Bound states of a tree with five attractive vertices and two leads

The wires are AB, BC, BD, DE, DF, FG, FH, GJ, HI, JK, JL of length 1. Half-infinite leads start at F and I. A continuous ψ has the energy ∫ψ′² + Σαψ(vertex)², with α = −3 at B, G, I and L; α = −2 at F; α = 0 at A, C, D, E, J and K; α = 2 at H. Count the levels λ = −κ² below the continuum, and bound them.

Bounds on λ and κ are rounded outwards (lower ones down, upper ones up), and for the supersolution κ coth κℓ is rounded down and κ/sinh κℓ up. Percentages come from the printed bounds, and are rounded up.

For given vertex values, named after the vertices, the least energy is approached with ψ linear on the wires and nearly constant on the leads:

A² + C² + 3D² + E² + F² − G² + 4H² − 2I² + 3J² + K² − 2L² − 2AB − 2BC − 2BD − 2DE − 2DF − 2FG − 2FH − 2GJ − 2HI − 2JK − 2JL
= (A − B)² + (C − B)² − 2(B + D/2)² + (E − D)² + (5/2)(D − 2F/5)² − 2(I + H/2)² + (9/2)(H − 2F/9)² + (17/45)(F − 45G/17)² − (62/17)(G + 17J/62)² + (K − J)² + (141/62)(J − 62L/141)² − (344/141)L².

With four negative squares, there are exactly four negative levels.

Cutting every wire at its midpoint lowers all levels, and forcing ψ = 0 at a vertex's neighbours raises the lowest. Either way, each attractive vertex is left at the centre of a star, whose κ solves one equation.

vertex | cut star | pinned star
B | κ[3 tanh(κ/2)] = 3, κ ≤ 1.544 | unbound: Σ1/ℓ = 3 ≥ 3
F | κ[1 + 3 tanh(κ/2)] = 2, κ ≤ 0.889 | unbound: Σ1/ℓ = 3 ≥ 2
G | κ[2 tanh(κ/2)] = 3, κ ≤ 1.981 | κ[2 coth(κ)] = 3, κ ≥ 1.28
I | κ[1 + tanh(κ/2)] = 3, κ ≤ 1.759 | κ[1 + coth(κ)] = 3, κ ≥ 1.41
L | κ[tanh(κ/2)] = 3, κ ≤ 3.244 | κ[coth(κ)] = 3, κ ≥ 2.98

So −10.6 ≤ λ₁ ≤ −8.88.

For given vertex values, the least energy plus κ²∫ψ² is a quadratic form. Its matrix Q has the diagonal α + κ×(leads) + Σκ coth κℓ and the off-diagonals −κ/sinh κℓ. At κ = 3, (κ coth κℓ, κ/sinh κℓ) is (3.014, 0.300) for ℓ = 1. Rounded down and applied to (1, 1, 1, 1, 1, 1, 1, 1, 1, 1, 1, 22), Q gives

A: 3.014×1 − 0.300×1 = 2.714
B: 6.042×1 − 0.300×(1 + 1 + 1) = 5.142
C: 3.014×1 − 0.300×1 = 2.714
D: 9.042×1 − 0.300×(1 + 1 + 1) = 8.142
E: 3.014×1 − 0.300×1 = 2.714
F: 10.042×1 − 0.300×(1 + 1 + 1) = 9.142
G: 3.028×1 − 0.300×(1 + 1) = 2.428
H: 8.028×1 − 0.300×(1 + 1) = 7.428
I: 3.014×1 − 0.300×1 = 2.714
J: 9.042×1 − 0.300×(1 + 1 + 22) = 1.842
K: 3.014×1 − 0.300×1 = 2.714
L: 0.014×22 − 0.300×1 = 0.008

Such a positive vector with no negative row (a supersolution) makes Q positive semidefinite, so λ₁ ≥ −9. In general Q has one negative pivot for each level below −κ². Take the pivots from A to L.

At κ = 2.996 they are 3.01, 6.00, 3.00, 9.02, 3.00, 10.0, 3.01, 8.01, 3.00, 9.00, 3.00, 0.00096, and at 2.995 the negative one is L's −3.0×10⁻⁵, so −8.9761 ≤ λ₁ ≤ −8.9700.
At κ = 1.471 they are 1.63, 1.59, 1.32, 4.51, 1.52, 4.25, 0.150, 5.05, 0.0052, 0.207, −0.828, 3.50, and at 1.47 the negative ones are J's −0.63 and L's −0.82, so −2.1639 ≤ λ₂ ≤ −2.1609.
At κ = 1.444 they are 1.61, 1.52, 1.27, 4.41, 1.50, 4.16, 0.103, 4.95, −0.047, −0.0027, 194, 0.215, and at 1.443 the negative ones are I's −0.049, J's −0.10 and L's −0.16, so −2.0852 ≤ λ₃ ≤ −2.0822.
At κ = 1.118 they are 1.39, 0.673, 0.391, 0.626, 0.316, −1.42, 0.244, 4.33, −0.651, 0.969, 0.694, −3.00, and at 1.117 the negative ones are F's −5.1, G's −0.098, I's −0.63 and L's −1.7, so −1.2500 ≤ λ₄ ≤ −1.2476.

Against those upper bounds, κ² of the deepest cut stars overstates the binding energies by at most 18%, 82%, 49% and 92%, and the supersolution, with κ set just above the numerical ground state's, overstates the first by at most 0.34%.